A moment hierarchy for spins 1 on a polyhedron of 9 quadrilaterals and 6 pentagons

All 20 sites have spin s = 1. H = Σ J Sᵢ·Sⱼ over 33 bonds:
J = 1 on the path 1–2–…–20, 1–7, 1–19, 2–6, 3–20, 4–16, 5–15, 7–14, 8–11, 8–18, 9–14, 10–13, 12–15, 12–18, 17–20
It has 3.5×10⁹ states and 6 site symmetries. Enclose its ground-state energy E₀.

Bounds are rounded outwards (lower ones down, upper ones up). Gaps and percentages come from the printed bounds.

Luttinger–Tisza. As a matrix, J + diag(μ) ⪰ 0 for μ = 2.18 on {1,5,6,16,17,19}, 2.61 on {2,4,20}, 2.35 on {3}, 3.5 on {7,15,18}, 3.77 on {8,12,14}, 2.99 on {9,11,13} and 3 on {10}. Then H + ½Σ μSᵢ² is a sum of squares, and E₀ ≥ −½Σ μ s(s+1) = −½(6×2.18×2 + 3×2.61×2 + 2.35×2 + 3×3.5×2 + 3×3.77×2 + 3×2.99×2 + 3×2) ≥ −57.040. With s² instead, unentangled states have ⟨H⟩ ≥ −28.520.

Or split H into solvable pieces and their symmetry images, and add up the minima. S(A) sums the spins on the sites A:
  0.5 S₇·S(1,6,8,14) ≥ −0.5×1×(4 + 1) = −2.5; likewise S₁₅·S(5,12,14,16) and S₁₈·S(8,12,17,19)
  0.5 S₈·S(7,9,11,18) ≥ −0.5×1×(4 + 1) = −2.5; likewise S₁₂·S(11,13,15,18) and S₁₄·S(7,9,13,15)
  0.5 S₁·S(2,7,19) ≥ −0.5×1×(3 + 1) = −2 [6 images]
  0.5 S₂·S(1,3,6) ≥ −0.5×1×(3 + 1) = −2; likewise S₄·S(3,5,16) and S₂₀·S(3,17,19)
  0.5 S₃·S(2,4,20) ≥ −0.5×1×(3 + 1) = −2
  0.5 S₉·S(8,10,14) ≥ −0.5×1×(3 + 1) = −2; likewise S₁₁·S(8,10,12) and S₁₃·S(10,12,14)
  0.5 S₁₀·S(9,11,13) ≥ −0.5×1×(3 + 1) = −2
Pairs in several pieces get their full J: 2×0.5 = 1 on 1–2, 1–7, 1–19, 2–3, 7–8, 8–9, 9–10 (and pairs equivalent by symmetry). So E₀ ≥ −3×2.5 − 3×2.5 − 6×2 − 3×2 − 2 − 3×2 − 2 = −43. Luttinger–Tisza's optimum would make 0.5 S₈·S(7,9,11,18) ≈ −3.8, below its minimum.

Singlets on 1–7, 2–3, 4–16, 5–6, 8–11, 9–14, 10–13, 12–15, 17–20, 18–19 give E₀ ≤ −10×2 = −20.

Matrix-product states of spin 0 keeping 10, 30, 100 and 300 multiplets (14 s) certify E₀ ≤ −35.361, −36.192, −36.300 and −36.303. From below, minimize ⟨H⟩ over moments that obey ⟨O†O⟩ ≥ 0 for O in a growing span of operators, and two commutator conditions that any ground state meets. Quadratics are Sᵢ·Sⱼ, Sᵢ×Sⱼ and the symmetric traceless tensors SᵢᵃSⱼᵇ (also with i = j). Gaps are relative to the best trial energy, −36.303:
  the identity and the 20 spins, which is Luttinger–Tisza with the best μ (43 moments, <0.1 s): E₀ ≥ −56.915, gap 57%
  + quadratics on the 33 bonds (444 moments, 0.2 s): E₀ ≥ −38.527, gap 6.1%
  + quadratics on 93 pairs within distance 2 (1919 moments, 4 s): E₀ ≥ −38.138, gap 5.1%
  + ⟨[H, Sᵢ·Sⱼ×Sₖ]⟩ = 0 on connected sites (1919 moments, 4 s): E₀ ≥ −38.130, gap 5.0%
  + ⟨[O†, [H, O]]⟩ ≥ 0 on bonds (1919 moments, 4 s): E₀ ≥ −38.120, gap 5.0%
So −1.9060 ≤ E₀/20 ≤ −1.8151. Entanglement gains at least −28.52 + 36.303 = 7.783, and the enclosure's width, 1.817, is 23% of that.

The quadratics gain 18.777 in reaching −38.138. That bound falls to −39.721 (8% of the gain lost) without Sᵢ·Sⱼ, falls to −47.397 (49% of the gain lost) without Sᵢ×Sⱼ and falls to −38.144 (under 1% of the gain lost) without the tensors.

Uncertified mean ⟨Sᵢ·Sⱼ⟩ in the last relaxation (trial state in brackets), for 51 of the 190 pairs:
  distance 1: −1.238 (−1.201) on 6 pairs like 1–2, −1.165 (−1.087) on 6 pairs like 1–7, −1.008 (−0.794) on 3 pairs like 1–19, −1.077 (−0.988) on 3 pairs like 2–3, −0.998 (−0.991) on 6 pairs like 7–8, −1.259 (−1.236) on 6 pairs like 8–9, −1.302 (−1.290) on 3 pairs like 9–10
  distance 2: 0.396 (0.395) on 6 pairs like 1–3
  distance 3: −0.154 (−0.179) on 6 pairs like 1–4
  distance 4: 0.322 (0.322) on 6 pairs like 1–10
The pieces' gap of 18% arises as the trial state's unrounded correlations give 0.5 S₇·S(1,6,8,14) ≈ −2.08 against −2.5, 0.5 S₈·S(7,9,11,18) ≈ −2.23 against −2.5, 0.5 S₁·S(2,7,19) ≈ −1.54 against −2, 0.5 S₂·S(1,3,6) ≈ −1.69 against −2, 0.5 S₃·S(2,4,20) ≈ −1.48 against −2, 0.5 S₉·S(8,10,14) ≈ −1.88 against −2 and 0.5 S₁₀·S(9,11,13) ≈ −1.94 against −2.

With ⟨H⟩ at most the trial energy, quadratics and commutators certify that in any ground state ⟨Sᵢ·Sⱼ⟩, averaged over the 3 pairs like 1–19, is in [−1.56, 0.209], which leaves its sign open. Likewise S(S+1) ≤ 15, so the total spin is at most 3.